Three quarks of masses 3/2, 2 and 15 with linear forces alone

In the 3D continuum (ħ = 1), with no exchange symmetry imposed, H = p₁²/3 + p₂²/4 + p₃²/30 + Σ rᵢⱼ. Bound the lowest energy E at zero total momentum.

Final and intermediate bounds are rounded outwards (lower ones down, upper ones up), with their coefficients rounded in the safe direction. Gaps come from the printed numbers.

1. Sharing the kinetic energy. Each of these momenta is conjugate to its pair's separation, and is squared using p₁ + p₂ + p₃ = 0:
k₁₂ = 0.55p₁ − 0.45p₂, k₁₂² = 0.55p₁² + 0.45p₂² − 0.2475p₃²
k₁₃ = 3p₁/4 − p₃/4, k₁₃² = 3p₁²/4 − 3p₂²/16 + p₃²/4
k₂₃ = 2p₂/3 − p₃/3, k₂₃² = −2p₁²/9 + 2p₂²/3 + p₃²/3
The kinetic energy is at least 0.365k₁₂² + 0.234k₁₃² + 0.194k₂₃², term by term:
p₁²: 0.55·0.365 + (3/4)·0.234 − (2/9)·0.194 ≤ 1/3
p₂²: 0.45·0.365 − (3/16)·0.234 + (2/3)·0.194 ≤ 1/4
p₃²: −0.2475·0.365 + (1/4)·0.234 + (1/3)·0.194 ≤ 1/30

2. The pairs. H is at least the sum of three pair Hamiltonians, each its ak² plus its potential. If φu > 0 and Q = r(h − ε)(φu)/φ ≥ 0, then h ≥ ε, by Barta's inequality. The polynomial u is the series solution of Q = 0, cut off and rounded down.
As 0.365 ≥ 1/2.74, pair 12 is at least h/2.74, with h = −∇² + 2.74r.
ε = 4.45, φ = exp(−2.7r): Q = −ru″ − (2 − 5.4r)u′ + (5.4 − 11.74r + 2.74r²)u.
Then u = 1 + 2.7r + 2.9r² + 1.5r³ gives Q ≥ 0.02r + 0.022r² + 5.75r³ − 9.67r⁴ + 4.11r⁵ ≥ 0, as 9.67² ≤ 4·5.75·4.11.
As 0.234 ≥ 1/4.28, pair 13 is at least h/4.28, with h = −∇² + 4.28r.
ε = 5.99, φ = exp(−3.1r): Q = −ru″ − (2 − 6.2r)u′ + (6.2 − 15.6r + 4.28r²)u.
Then u = 1 + 3.1r + 3.80r² + 2.21r³ gives Q ≥ 0.04r + 0.08r² + 8.796r³ − 18.22r⁴ + 9.458r⁵ ≥ 0, as 18.22² ≤ 4·8.796·9.458.
As 0.194 ≥ 1/5.16, pair 23 is at least h/5.16, with h = −∇² + 5.16r.
ε = 6.79, φ = exp(−3.3r): Q = −ru″ − (2 − 6.6r)u′ + (6.6 − 17.68r + 5.16r²)u.
Then u = 1 + 3.3r + 4.313r² + 2.684r³ gives Q ≥ 0.002r + 0.0054r² + 11.631r³ − 25.199r⁴ + 13.849r⁵ ≥ 0, as 25.199² ≤ 4·11.631·13.849.
So E ≥ 4.45/2.74 + 5.99/4.28 + 6.79/5.16 ≥ 4.339.

3. A Gaussian. Take ψ = exp(−(2r₁₂² + 4r₁₃² + 5r₂₃²)/2), and read its coefficients as conductances, with Laplacian
L = [6, −2, −4; −2, 7, −5; −4, −5, 9].
With node 3 grounded, its inverse is [7, 2; 2, 6]/38.
The resistances Rᵢⱼ are 9 (12), 7 (13) and 6 (23), over 38. Each component of rᵢⱼ has the variance Rᵢⱼ/2, so ⟨r⟩ = 2√(R/π) and ⟨1/r⟩ = 2/√(πR), while ⟨pᵢ²⟩ = 3Lᵢᵢ/2. The kinetic energy is (3/4)(6/(3/2) + 7/2 + 9/15) = 6.075, and Σ⟨r⟩ = 2(√9 + √7 + √6)/√(38π) ≤ 1.4819.

4. The upper bound. Stretching that state by t gives ⟨H⟩ ≤ 6.075/t² + 1.4819t. At t = 2, E ≤ 4.483.

Result: 4.339 ≤ E ≤ 4.483. The gap is 9.5% of the trial state's kinetic energy, 6.075/2² ≈ 1.52. Exact pair levels, which guided each ε, would give 4.464, and a basis of Gaussians gives 4.472 (both uncertified).

Second case. With no exchange symmetry imposed, H = p₁²/3 + p₂²/4 + p₃²/30 + Σ (rᵢⱼ − 1/(4rᵢⱼ)).

1. Sharing the kinetic energy.
k₁₂ = 0.56p₁ − 0.44p₂, k₁₂² = 0.56p₁² + 0.44p₂² − 0.2464p₃²
k₁₃ = 3p₁/4 − p₃/4, k₁₃² = 3p₁²/4 − 3p₂²/16 + p₃²/4
k₂₃ = 2p₂/3 − p₃/3, k₂₃² = −2p₁²/9 + 2p₂²/3 + p₃²/3
The kinetic energy is at least 0.365k₁₂² + 0.229k₁₃² + 0.198k₂₃², term by term:
p₁²: 0.56·0.365 + (3/4)·0.229 − (2/9)·0.198 ≤ 1/3
p₂²: 0.44·0.365 − (3/16)·0.229 + (2/3)·0.198 ≤ 1/4
p₃²: −0.2464·0.365 + (1/4)·0.229 + (1/3)·0.198 ≤ 1/30

2. The pairs.
As 0.365 ≥ 1/2.74, pair 12 is at least h/2.74, with h = −∇² − 0.685/r + 2.74r.
ε = 3.63, φ = exp(−2.8r): Q = −ru″ − (2 − 5.6r)u′ + (4.915 − 11.47r + 2.74r²)u.
Then u = 1 + 2.457r + 2.394r² + 1.094r³ gives Q ≥ 0.001 + 0.001355r + 0.00952r² + 3.0292r³ − 5.9887r⁴ + 2.9975r⁵ ≥ 0, as 5.9887² ≤ 4·3.0292·2.9975.
As 0.229 ≥ 1/4.37, pair 13 is at least h/4.37, with h = −∇² − 1.0925/r + 4.37r.
ε = 4.51, φ = exp(−3.4r): Q = −ru″ − (2 − 6.8r)u′ + (5.7075 − 16.07r + 4.37r²)u.
Then u = 1 + 2.85r + 3.26r² + 1.79r³ gives Q ≥ 0.0075 + 0.01637r + 0.03295r² + 6.798r³ − 14.52r⁴ + 7.822r⁵ ≥ 0, as 14.52² ≤ 4·6.798·7.822.
As 0.198 ≥ 1/5.06, pair 23 is at least h/5.06, with h = −∇² − 1.265/r + 5.06r.
ε = 4.77, φ = exp(−3.6r): Q = −ru″ − (2 − 7.2r)u′ + (5.935 − 17.73r + 5.06r²)u.
Then u = 1 + 2.96r + 3.52r² + 2.01r³ gives Q ≥ 0.015 + 0.0296r + 0.0384r² + 7.913r³ − 17.83r⁴ + 10.17r⁵ ≥ 0, as 17.83² ≤ 4·7.913·10.17.
So E ≥ 3.63/2.74 + 4.51/4.37 + 4.77/5.06 ≥ 3.299.

3. A Gaussian. Take ψ = exp(−(2r₁₂² + 4r₁₃² + 5r₂₃²)/2), and read its coefficients as conductances, with Laplacian
L = [6, −2, −4; −2, 7, −5; −4, −5, 9].
With node 3 grounded, its inverse is [7, 2; 2, 6]/38.
The resistances Rᵢⱼ are 9 (12), 7 (13) and 6 (23), over 38. The kinetic energy is (3/4)(6/(3/2) + 7/2 + 9/15) = 6.075, Σ⟨1/r⟩ = 2√(38/π)·(1/√9 + 1/√7 + 1/√6) ≥ 7.7873, and Σ⟨r⟩ = 2(√9 + √7 + √6)/√(38π) ≤ 1.4819.

4. The upper bound. Stretching that state by t gives ⟨H⟩ ≤ 6.075/t² + 1.4819t − 1.9468/t. At t = 1.8, E ≤ 3.461.

Result: 3.299 ≤ E ≤ 3.461. The gap is 8.6% of the trial state's kinetic energy, 6.075/1.8² ≈ 1.88. Exact pair levels would give 3.394, and a basis of Gaussians gives 3.418 (both uncertified).